Bound states of a waveguide link with two leads

· ↑ · · · A · · ·
· B C · D E F G H
· · I J K · L · ·
· · · M · · · · ·
· · · N O P · · ·
· Q R S · T U · ·
← V · · · · · · ·

A to V are unit squares. Each arrow continues its row or column to infinity. With hard walls, bound the eigenvalues λₙ of −∇² below the continuum.

Bounds are rounded outwards (lower ones down, upper ones up). Gaps and binding energies come from the printed numbers.

The leads are 1 wide, so the continuum's edge is π² = 9.869604. Hersch's method gives each shared border its own number p, and adds p∫ψ² over that border to the energy on one side and −p∫ψ² on the other, which changes nothing in total. Each piece then separates into intervals with these Robin coefficients at their ends (∞ at walls), and λ₁ is at least the lowest piece's level. The table gives each interval's two coefficients and its ground state, with rounded constants and coordinates measured within the piece, and adds up the exact levels, each rounded down.

piece | x ends: ground state | y ends: ground state | level ≥
A | (∞, ∞): sin(πx) | (−2.1, ∞): sinh(2.03(1−y)) | 9.86 − 4.12 = 5.74
B | (∞, −1): x | (∞, 2.11): sin(2.31y) | 5.33
C | (1, ∞): sin(2.03(1−x)) | (−0.5, ∞): sin(1.17(1−y)) | 4.11 + 1.35 = 5.46
D | (∞, 0.4): sin(1.79x) | (−0.1, ∞): sin(1.50(1−y)) | 3.20 + 2.26 = 5.46
E | (−0.4, 0.6): sinh(0.194(1−x) + 0.33) | (∞, 2.1): sin(2.31y) | −0.04 + 5.33 = 5.29
F | (−0.6, 2.1): sin(0.399(1−x) + 0.19) | (2.1, ∞): sin(2.31(1−y)) | 0.15 + 5.33 = 5.48
G | (−2.1, 2.1): exp(−2.1x) | (∞, ∞): sin(πy) | −4.41 + 9.86 = 5.45
H | (−2.1, ∞): sinh(2.03(1−x)) | (∞, ∞): sin(πy) | −4.12 + 9.86 = 5.74
I | (∞, −0.2): sin(1.43x) | (∞, 0.5): sin(1.84y) | 2.05 + 3.37 = 5.42
J | (0.2, −0.1): cos(0.278x − 0.62) | (2.1, ∞): sin(2.31(1−y)) | 0.07 + 5.33 = 5.40
K | (0.1, ∞): sin(1.63(1−x)) | (∞, 0.1): sin(1.63y) | 2.66 + 2.66 = 5.32
L | (∞, ∞): sin(πx) | (∞, −2.1): sinh(2.03y) | 9.86 − 4.12 = 5.74
M | (∞, ∞): sin(πx) | (0.5, −2.1): cosh(2.14y + 0.24) | 9.86 − 4.57 = 5.29
N | (∞, 2.1): sin(2.31x) | (1, −0.5): 1 + 1.00y | 5.33
O | (−2.1, 0.5): cosh(2.14(1−x) + 0.24) | (∞, ∞): sin(πy) | −4.57 + 9.86 = 5.29
P | (−0.5, ∞): sin(1.17(1−x)) | (1, ∞): sin(2.03(1−y)) | 1.35 + 4.11 = 5.46
Q | (∞, −0.5): sin(1.17x) | (1, ∞): sin(2.03(1−y)) | 1.35 + 4.11 = 5.46
R | (0.5, −2.1): cosh(2.14x + 0.24) | (∞, ∞): sin(πy) | −4.57 + 9.86 = 5.29
S | (2.1, ∞): sin(2.31(1−x)) | (∞, −1): y | 5.33
T | (∞, 2.1): sin(2.31x) | (∞, −1): y | 5.33
U | (−2.1, ∞): sinh(2.03(1−x)) | (∞, ∞): sin(πy) | −4.12 + 9.86 = 5.74
V | (2.11, ∞): sin(2.31(1−x)) | (∞, −1): y | 5.33

The leads at B and V, with p = −2.11, have π² − 2.11² ≥ 5.41. So λ₁ ≥ 5.29.

Cutting off a lead 1.5 widths down with a Robin wall of coefficient κ leaves a tail that costs at least its threshold minus κ². So λₙ is at least the smaller of that and the cut region's n-th level, which finite elements bound by Lehmann–Goerisch. The same functions, with tails that decay at the rate κ, give upper bounds. Binding is the edge minus the upper bound.

n | κ | lower | upper | binding/edge | gap/binding
1 | 1.684 | 7.03089 | 7.03117 | 28.8% | 0.0099%
2 | 1.592 | 7.33355 | 7.33391 | 25.7% | 0.014%
3 | 1.476 | 7.68731 | 7.68793 | 22.1% | 0.028%
4 | 1.197 | 8.43461 | 8.43485 | 14.5% | 0.017%
5 | 1.164 | 8.51383 | 8.51405 | 13.7% | 0.016%
6 | 1.069 | 8.72537 | 8.72563 | 11.6% | 0.023%
7 | 0.9227 | 9.01758 | 9.01791 | 8.63% | 0.039%

Neumann cuts at the arrows' tails leave level 8 at or above 10.26, so exactly seven levels lie below the edge. The maps give the trial probabilities in percent (uncertified), with the sign of ψ, or ± where both signs matter.

n = 1, with under 1% in the leads:
 ·  ·  ·  ·  4  ·  ·  ·
 1  2  · 12 25 15  1 <1
 ·  5 17 10  ·  2  ·  ·
 ·  ·  4  ·  ·  ·  ·  ·
 ·  ·  2 <1 <1  ·  ·  ·
<1 <1 <1  · <1 <1  ·  ·
<1  ·  ·  ·  ·  ·  ·  ·

n = 2, with under 1% in the leads:
  ·   ·   ·   ·  −2   ·   ·   ·
 +1  +4   ·  −1 −15 −16  −2  <1
  ·  +9 +20  +3   ·  −3   ·   ·
  ·   ·  +8   ·   ·   ·   ·   ·
  ·   · +10  +2  <1   ·   ·   ·
 <1  +1  +3   ·  <1  <1   ·   ·
 <1   ·   ·   ·   ·   ·   ·   ·

n = 3, with under 1% in the leads:
  ·   ·   ·   ·  <1   ·   ·   ·
 −2  −4   ·  <1  +1  +2  <1  <1
  ·  −5  −7  −2   ·  <1   ·   ·
  ·   ·  ±3   ·   ·   ·   ·   ·
  ·   · +38 +12  +3   ·   ·   ·
 +1  +4 +15   ·  +1  <1   ·   ·
 <1   ·   ·   ·   ·   ·   ·   ·

n = 4, with 7% in the leads:
  ·   ·   ·   ·  <1   ·   ·   ·
+22 +24   ·  −8  ±1  +9  +2  <1
  ·  +8  −4 −10   ·  +2   ·   ·
  ·   ·  −1   ·   ·   ·   ·   ·
  ·   ·  <1  <1  <1   ·   ·   ·
 +1  <1  <1   ·  <1  <1   ·   ·
 +1   ·   ·   ·   ·   ·   ·   ·

n = 5, with 11% in the leads (rounding makes the sum 99%):
  ·   ·   ·   ·  <1   ·   ·   ·
 <1  <1   ·  <1  <1  <1  <1  <1
  ·  <1  <1  <1   ·  <1   ·   ·
  ·   ·  <1   ·   ·   ·   ·   ·
  ·   ·  −1  −2  −5   ·   ·   ·
+32 +10  +1   ·  −4  −1   ·   ·
+32   ·   ·   ·   ·   ·   ·   ·

n = 6, with 2% in the leads:
  ·   ·   ·   ·  <1   ·   ·   ·
 <1  <1   ·  +1  <1  −1  <1  <1
  ·  <1  <1  <1   ·  <1   ·   ·
  ·   ·  −1   ·   ·   ·   ·   ·
  ·   ·  −5  +5 +33   ·   ·   ·
 +3  ±1  −2   · +35  +7   ·   ·
 +4   ·   ·   ·   ·   ·   ·   ·

n = 7, with 5% in the leads:
  ·   ·   ·   ·  −3   ·   ·   ·
−10  −5   · −13 −12 +20  +8  +1
  ·  ±1  +9  ±2   ·  +6   ·   ·
  ·   ·  +3   ·   ·   ·   ·   ·
  ·   ·  −1  <1  <1   ·   ·   ·
 <1  <1  −1   ·  <1  <1   ·   ·
 <1   ·   ·   ·   ·   ·   ·   ·